A one-dimensional mixture of four Bose gases with contact repulsion

Spinless particles fill an infinite line, with ħ = 1, total density 1 and pair potentials λc δ(x − x′). We bound the ground-state energy per particle, E, at λ = 0.02, 0.2, 1 and 2.

Species | Density | Mass | c with A | c with B | c with C | c with D
A (boson) | 0.5 | 1 | 8 | 6 | 3 | 8
B (boson) | 0.2 | 1 | 6 | 6 | 2 | 6
C (boson) | 0.1 | 5 | 3 | 2 | 4 | 1
D (boson) | 0.2 | 1 | 8 | 6 | 1 | 8

Bounds on E and e(γ) are rounded outwards (lower ones down, upper ones up). Gaps come from the printed numbers.

A Lieb–Liniger gas of density n, inverse mass μ and coupling g has the energy density μn³e(γ)/2, with γ = g/(μn). Here e rises from γ at weak coupling to π²/3, and is enclosed from its integral equation, at the unrounded γ. The lowest state of any symmetry is bosonic, so this is a lower bound for any set of species that share μ and g. Split H into such pieces, where the μ's of those that hold a species add to at most its 1/mass, and the g's of those that hold a pair to at most its λc. The pieces' energies add to a lower bound.

λ | Piece | n | μ | g | γ | e(γ) ≥ | Energy
0.02 | ABCD | 1 | 0.13 | 0.02 | 0.154 | 0.12976 | 0.008434
0.02 | ABD | 0.9 | 0.66 | 0.1 | 0.168 | 0.14086 | 0.033887
0.02 | AD | 0.7 | 0.206 | 0.04 | 0.277 | 0.22034 | 0.007784
0.02 | C | 0.1 | 0.07 | 0.06 | 8.57 | 2.1985 | 0.000077
So E ≥ 0.05018. Unused coupling: AC 0.04, BC 0.02.
0.2 | ABCD | 1 | 0.15 | 0.2 | 1.33 | 0.79234 | 0.05943
0.2 | ABD | 0.9 | 0.67 | 1 | 1.66 | 0.92514 | 0.22593
0.2 | AD | 0.7 | 0.174 | 0.4 | 3.28 | 1.4239 | 0.04249
0.2 | C | 0.1 | 0.05 | 0.6 | 120 | 3.1829 | 0.00008
So E ≥ 0.3279. Unused coupling: AC 0.4, BC 0.2.
1 | ABCD | 1 | 0.195 | 1 | 5.13 | 1.789 | 0.1744
1 | ABD | 0.9 | 0.74 | 5 | 7.51 | 2.097 | 0.5656
1 | AD | 0.7 | 0.06 | 2 | 47.6 | 3.030 | 0.0312
1 | C | 0.1 | 0.005 | 3 | 6000 | 3.287 | 8×10⁻⁶
So E ≥ 0.771. Unused coupling: AC 2, BC 1.
2 | ABCD | 1 | 0.2 | 2 | 10.0 | 2.310 | 0.2310
2 | ABD | 0.9 | 0.8 | 10 | 13.9 | 2.526 | 0.7366
So E ≥ 0.967. Unused coupling: AA 4, AC 4, AD 4, BC 2, CC 6, DD 4.

From above, a group of species shares one Lieb–Liniger wavefunction, with μ averaged over its particles and g over its pairs. Groups that overlap are independent, and add the mean field λc n n′ for each two of their species. Separate domains divide the line; n is then the density inside one, and its energy is weighted by its share.

λ | Group | Domain (share) | n | μ | g | γ | e(γ) ≤ | Energy
0.02 | AB | 1 (0.75) | 14/15 | 1 | 172/1225 | 0.150 | 0.12715 | 0.038767
0.02 | C | 2 (0.25) | 0.4 | 0.2 | 0.08 | 1.00 | 0.63923 | 0.001023
0.02 | D | 2 (0.25) | 0.8 | 1 | 0.16 | 0.200 | 0.16463 | 0.010536
Mean field adds 0.001600, so E ≤ 0.05193.
0.2 | AB | 1 (0.75) | 14/15 | 1 | 344/245 | 1.50 | 0.86412 | 0.26346
0.2 | C | 2 (0.25) | 0.4 | 0.2 | 0.8 | 10.0 | 2.3109 | 0.00370
0.2 | D | 2 (0.25) | 0.8 | 1 | 1.6 | 2.00 | 1.0504 | 0.06723
Mean field adds 0.01600, so E ≤ 0.3504.
1 | AB | 1 (0.75) | 14/15 | 1 | 344/49 | 7.52 | 2.099 | 0.6400
1 | C | 2 (0.25) | 0.4 | 0.2 | 4 | 50.0 | 3.043 | 0.0049
1 | D | 2 (0.25) | 0.8 | 1 | 8 | 10.0 | 2.311 | 0.1479
Mean field adds 0.0800, so E ≤ 0.873.
2 | AB | 1 (0.75) | 14/15 | 1 | 688/49 | 15.0 | 2.574 | 0.7848
2 | C | 2 (0.25) | 0.4 | 0.2 | 8 | 100 | 3.163 | 0.0051
2 | D | 2 (0.25) | 0.8 | 1 | 16 | 20.0 | 2.725 | 0.1744
Mean field adds 0.1600, so E ≤ 1.125.

Method | λ = 0.02 | λ = 0.2 | λ = 1 | λ = 2
E ≥, pieces of one species (0.03 s per λ) | 0.01962 | 0.1042 | 0.186 | 0.207
E ≥, pieces of up to two species (0.1 s) | 0.03565 | 0.2168 | 0.449 | 0.521
E ≥, pieces of up to three species (0.2 s) | 0.04982 | 0.3244 | 0.748 | 0.916
E ≥, pieces of up to four species (0.2 s) | 0.05018 | 0.3279 | 0.771 | 0.967
E ≤, all independent | 0.05663 | 0.4743 | 2.037 | 3.908
E ≤, one group | 0.05367 | 0.3717 | 0.932 | 1.159
E ≤, all apart | 0.05976 | 0.3985 | 0.945 | 1.148
E ≤, best grouping | 0.05193 | 0.3504 | 0.873 | 1.125
best gap/upper bound | 3.4% | 6.4% | 12% | 14%